Local energies for the three-state quantum Potts model on a square

The bonds ⟨ij⟩ are 1–2, 1–4, 2–3, 3–4. Each site has one of three colours. A bond with equal colours has energy J, and each change of one site's colour has amplitude −h. Enclose the lowest eigenvalue E₀ for
  (a) J = −3; h = 2
  (b) J = −4; h = 1
  (c) J = 3; h = 1

Bounds are rounded outwards (lower ones down, upper ones up). Percentages come from the rounded numbers as printed.

(a) No off-diagonal element is positive, so by Perron–Frobenius some ground state is nonnegative and has every symmetry. Up to the site permutations (1 2 3 4) and (1 3), and renaming the colours, the amplitudes (with their weights) are ψ₁ on AAAA (3), ψ₂ on AAAB (24), ψ₃ on AABB (12), ψ₄ on AABC (24), ψ₅ on ABAB (6), ψ₆ on ABAC (12). The weight w counts the configurations that share an amplitude. H is symmetric for the squared norm Σ wψ², and ⟨H⟩ = Σ wψ(Hψ)/Σ wψ². On the amplitudes, H acts as
  (Hψ)₁ = −12ψ₁ − 16ψ₂
  (Hψ)₂ = −2ψ₁ − 8ψ₂ − 4ψ₃ − 4ψ₄ − 2ψ₅ − 2ψ₆
  (Hψ)₃ = −8ψ₂ − 6ψ₃ − 8ψ₄
  (Hψ)₄ = −4ψ₂ − 4ψ₃ − 7ψ₄ − 4ψ₆
  (Hψ)₅ = −8ψ₂ − 8ψ₆
  (Hψ)₆ = −4ψ₂ − 8ψ₄ − 4ψ₅
The row sums are −28, −22, −22, −19, −16, −16, so E₀ ≥ −28 (Gershgorin).

For any positive ψ, the lowest level is a weighted average of the entry-by-entry ratios Hψ/ψ, as the overlap of ψ with that nonnegative ground state shows. So the least ratio is a lower bound (Barta), while ⟨H⟩ is an upper bound. ψ = (5, 3, 3, 3, 2, 2) gives Hψ = (−108, −66, −66, −53, −40, −44), with ratios of about −21.6, −22, −22, −17.67, −20, −22. The least gives E₀ ≥ −22, and ⟨H⟩ = (−1620 − 4752 − 2376 − 3816 − 480 − 1056)/(75 + 216 + 108 + 216 + 24 + 48) = −4700/229 ≤ −20.5240.

ψ = (14, 8, 8, 6, 5, 5) gives Hψ = (−296, −168, −160, −126, −104, −100), with ratios of about −21.14, −21, −20, −21, −20.8, −20. The least gives E₀ ≥ −148/7 ≥ −21.1429, and ⟨H⟩ = (−12432 − 32256 − 15360 − 18144 − 3120 − 6000)/(588 + 1536 + 768 + 864 + 150 + 300) ≤ −20.7589.

ψ = (89, 49, 46, 36, 30, 29) gives Hψ = (−1852, −1016, −956, −748, −624, −604), with ratios of about −20.81, −20.73, −20.78, −20.78, −20.8, −20.83. The least gives E₀ ≥ −604/29 ≥ −20.8276, and ⟨H⟩ = (−494484 − 1194816 − 527712 − 646272 − 112320 − 210192)/(23763 + 57624 + 25392 + 31104 + 5400 + 10092) ≤ −20.7712.

Hence −20.8276 ≤ E₀ ≤ −20.7712, a gap of 0.64% of the trial energy's depth below the best unsymmetrized configuration (at −12). Numerically (uncertified) E₀ ≈ −20.7713, so the lower bound has over 99% of the slack.

(b) Now
  (Hψ)₁ = −16ψ₁ − 8ψ₂
  (Hψ)₂ = −ψ₁ − 9ψ₂ − 2ψ₃ − 2ψ₄ − ψ₅ − ψ₆
  (Hψ)₃ = −4ψ₂ − 8ψ₃ − 4ψ₄
  (Hψ)₄ = −2ψ₂ − 2ψ₃ − 6ψ₄ − 2ψ₆
  (Hψ)₅ = −4ψ₂ − 4ψ₆
  (Hψ)₆ = −2ψ₂ − 4ψ₄ − 2ψ₅
The row sums are −24, −16, −16, −12, −8, −8, so E₀ ≥ −24.

ψ = (3, 1, 1, 1, 1, 1) gives Hψ = (−56, −18, −16, −12, −8, −8), with ratios of about −18.67, −18, −16, −12, −8, −8. The least gives E₀ ≥ −56/3 ≥ −18.6667, and ⟨H⟩ = (−504 − 432 − 192 − 288 − 48 − 96)/(27 + 24 + 12 + 24 + 6 + 12) = −104/7 ≤ −14.8571.

ψ = (20, 4, 3, 2, 2, 2) gives Hψ = (−352, −70, −48, −30, −24, −20), with ratios −17.6, −17.5, −16, −15, −12, −10. The least gives E₀ ≥ −88/5 = −17.6, and ⟨H⟩ = (−21120 − 6720 − 1728 − 1440 − 288 − 480)/(1200 + 384 + 108 + 96 + 24 + 48) = −2648/155 ≤ −17.0838.

ψ = (71, 12, 7, 4, 4, 3) gives Hψ = (−1232, −208, −120, −68, −60, −48), with ratios of about −17.35, −17.33, −17.14, −17, −15, −16. The least gives E₀ ≥ −1232/71 ≥ −17.3522, and ⟨H⟩ = (−262416 − 59904 − 10080 − 6528 − 1440 − 1728)/(15123 + 3456 + 588 + 384 + 96 + 108) ≤ −17.3169.

Hence −17.3522 ≤ E₀ ≤ −17.3169, a gap of 2.7% of the trial energy's depth below the best unsymmetrized configuration (at −16). Numerically E₀ ≈ −17.3206, so the lower bound has 90% of the slack.

(c) Now
  (Hψ)₁ = 12ψ₁ − 8ψ₂
  (Hψ)₂ = −ψ₁ + 5ψ₂ − 2ψ₃ − 2ψ₄ − ψ₅ − ψ₆
  (Hψ)₃ = −4ψ₂ + 6ψ₃ − 4ψ₄
  (Hψ)₄ = −2ψ₂ − 2ψ₃ + ψ₄ − 2ψ₆
  (Hψ)₅ = −4ψ₂ − 4ψ₆
  (Hψ)₆ = −2ψ₂ − 4ψ₄ − 2ψ₅
The row sums are 4, −2, −2, −5, −8, −8, so E₀ ≥ −8.

ψ = (1, 2, 2, 3, 5, 5) gives Hψ = (−4, −11, −8, −15, −28, −26), with ratios −4, −5.5, −4, −5, −5.6, −5.2. The least gives E₀ ≥ −28/5 = −5.6, and ⟨H⟩ = (−12 − 528 − 192 − 1080 − 840 − 1560)/(3 + 96 + 48 + 216 + 150 + 300) = −1404/271 ≤ −5.1808.

ψ = (3, 6, 5, 8, 15, 14) gives Hψ = (−12, −28, −26, −42, −80, −74), with ratios of about −4, −4.67, −5.2, −5.25, −5.33, −5.29. The least gives E₀ ≥ −16/3 ≥ −5.3334, and ⟨H⟩ = (−108 − 4032 − 1560 − 8064 − 7200 − 12432)/(27 + 864 + 300 + 1536 + 1350 + 2352) ≤ −5.1945.

ψ = (15, 32, 28, 45, 86, 80) gives Hψ = (−76, −167, −140, −235, −448, −416), with ratios of about −5.07, −5.22, −5, −5.22, −5.21, −5.2. The least gives E₀ ≥ −47/9 ≥ −5.2223, and ⟨H⟩ = (−3420 − 128256 − 47040 − 253800 − 231168 − 399360)/(675 + 24576 + 9408 + 48600 + 44376 + 76800) ≤ −5.1999.

Hence −5.2223 ≤ E₀ ≤ −5.1999, a gap of 0.43% of the trial energy's depth below the best unsymmetrized configuration (at 0). Numerically E₀ ≈ −5.2001, so the lower bound has over 99% of the slack.